⁵⁸Zn in the f7/2–p3/2–f5/2–p1/2 shell model with a surface delta force, spin 0

⁵⁸Zn is modelled as ten protons outside an inert ⁴⁸Ca core, in the finite basis of the orbits 0f7/2, 1p3/2, 0f5/2 and 1p1/2 at ε = 0, 3.5, 4.7 and 6 MeV. They interact only through the surface delta force −4πA δ(Ω₁₂), with all radial integrals set to 1 and A = 0.3 MeV. Bound E, the lowest of the 468 levels with spin I = 0.

Bounds are rounded outwards (lower ones down, upper ones up). Gaps come from the printed numbers, and each set of other percentages is rounded to sum to 100%, counting any unlisted rest.

Some diagonal elements of the interaction V, in MeV:
f7/2–f7/2, J = 0, 2, 4, 6: −1.20, −0.29, −0.14, −0.07
f7/2–p3/2, J = 2…5: −0.62, 0, −0.19, 0
f7/2–f5/2, J = 1…6: 0, −0.07, 0, −0.16, 0, −0.42
p3/2–p3/2, J = 0, 2: −0.60, −0.12
p3/2–f5/2, J = 1…4: 0, −0.10, 0, −0.34
f5/2–f5/2, J = 0, 2, 4: −0.90, −0.21, −0.09
Between J = 0 pairs in f7/2, p3/2, f5/2, p1/2, V ≈ [−1.20, −0.85, −1.04, −0.60; −0.85, −0.60, −0.73, −0.42; −1.04, −0.73, −0.90, −0.52; −0.60, −0.42, −0.52, −0.30].

Average over all determinants of (f7/2)⁸ (p3/2)². Pair counts times means of the unrounded V are 28·(−0.1714) for f7/2–f7/2, 16·(−0.1500) for f7/2–p3/2 and 1·(−0.2000) for p3/2–p3/2. With Σε = 7, this centroid, taken without regard to spin, is −0.40.

H is the sum over 45 pairs of V + (ε₁ + ε₂)/9, whose lowest eigenvalues are at least −2.487 (J = 0), −1.411 (J = 2), −0.656 (J = 4) and −0.176 (J = 6). So E ≥ 45·(−2.487) ≥ −111.92. By Yang's bound one pair state holds at most 10·12/(2·20) = 3 pairs, so filling the multiplets gives E ≥ 3·(−2.487) + 15·(−1.411) + 27·(−0.656) ≥ −46.34.

Minimizing ⟨H⟩ over two-body density matrices that obey necessary conditions gives a lower bound. Coupled to good angular momentum, the matrix has 94 entries, with ⟨I²⟩ = 0. D, Q and G require ⟨O†O⟩ ≥ 0 for O = aa, a†a† and a†a, and T1 and T2 require ⟨O†O + OO†⟩ ≥ 0 for a†a†a† and a†a†a, in blocks labelled by the rank of O. Where a row's optimum clearly violates a block not yet imposed, one is named.
conditions | blocks, largest size | E ≥ | gap | violated eigenvalue | time
D | 7, 8 | −58.705 | 4498% | G(1): −4.4 | 20 ms
DQ | 14, 8 | −57.616 | 4412% | G(1): −4.0 | 40 ms
DG | 15, 13 | −2.149 | 38% | Q(0): −0.098 | 0.1 s
DQG | 22, 13 | −1.951 | 22% | T2(3/2): −0.016 | 0.1 s
+T1 | 31, 28 | −1.863 | 15% | T2(5/2): −0.0063 | 0.3 s
+T2 | 41, 89 | −1.681 | 1.0% | – | 3 s
From above, seniority 0 (22 states, 10 ms) gives −1.502 and diagonalization (17,276 states, 1 s) gives −1.668. So −1.681 ≤ E ≤ −1.668 MeV, with the lower bound from the +T2 row, whose own certificate isn't printed. Gaps to that upper bound are shares of 1.268 MeV, the trial state's gain below the centroid.

In the trial state, the DQG certificate's squares make up its gap of 0.283 MeV (G 64%, Q 27%, D 9%). Of its 8 G blocks, these matter most. Listed, from unrounded values, are the lowest eigenvalue at the DQ optimum, the MeV lost if the block is dropped, its squares' value in the trial state, and the main transitions in its leading square (where that is well determined).
block | eigenvalue | loss | value | transitions
(1) | −4.00 | 1.3 | 0.03 | –
(3) | −4.00 | 0.66 | 0.06 | 62% f7/2→f7/2, 26% p3/2→f7/2
(2) | −4.00 | 0.17 | 0.05 | 42% p3/2→f7/2, 27% f5/2→f7/2, 13% p1/2→p3/2
(4) | −2.38 | 0.12 | 0.03 | 35% p1/2→f7/2, 30% f5/2→f7/2, 17% f5/2→p3/2

The orbits' occupations (uncertified), and the number of pairs in the fullest J = 0 state:
optimum | f7/2 | p3/2 | f5/2 | p1/2 | pairs
DQ | 4.00 | 2.00 | 3.00 | 1.00 | 26.43
DQG | 7.82 | 1.84 | 0.29 | 0.05 | 1.24
+T1 | 7.83 | 1.83 | 0.31 | 0.04 | 1.27
+T2 | 7.86 | 1.81 | 0.29 | 0.04 | 1.26
seniority 0 | 7.88 | 1.77 | 0.31 | 0.04 | 1.29
diagonalization | 7.86 | 1.81 | 0.29 | 0.04 | 1.25

With ⟨H⟩ ≤ −1.66 added, the last rung proves that the lowest state has, on average, 7.80 to 7.91 nucleons in f7/2, 1.68 to 1.92 in p3/2, 0.18 to 0.42 in f5/2 and 0.01 to 0.08 in p1/2. So f7/2 holds at least 0.09 fewer than the 8 of simple filling.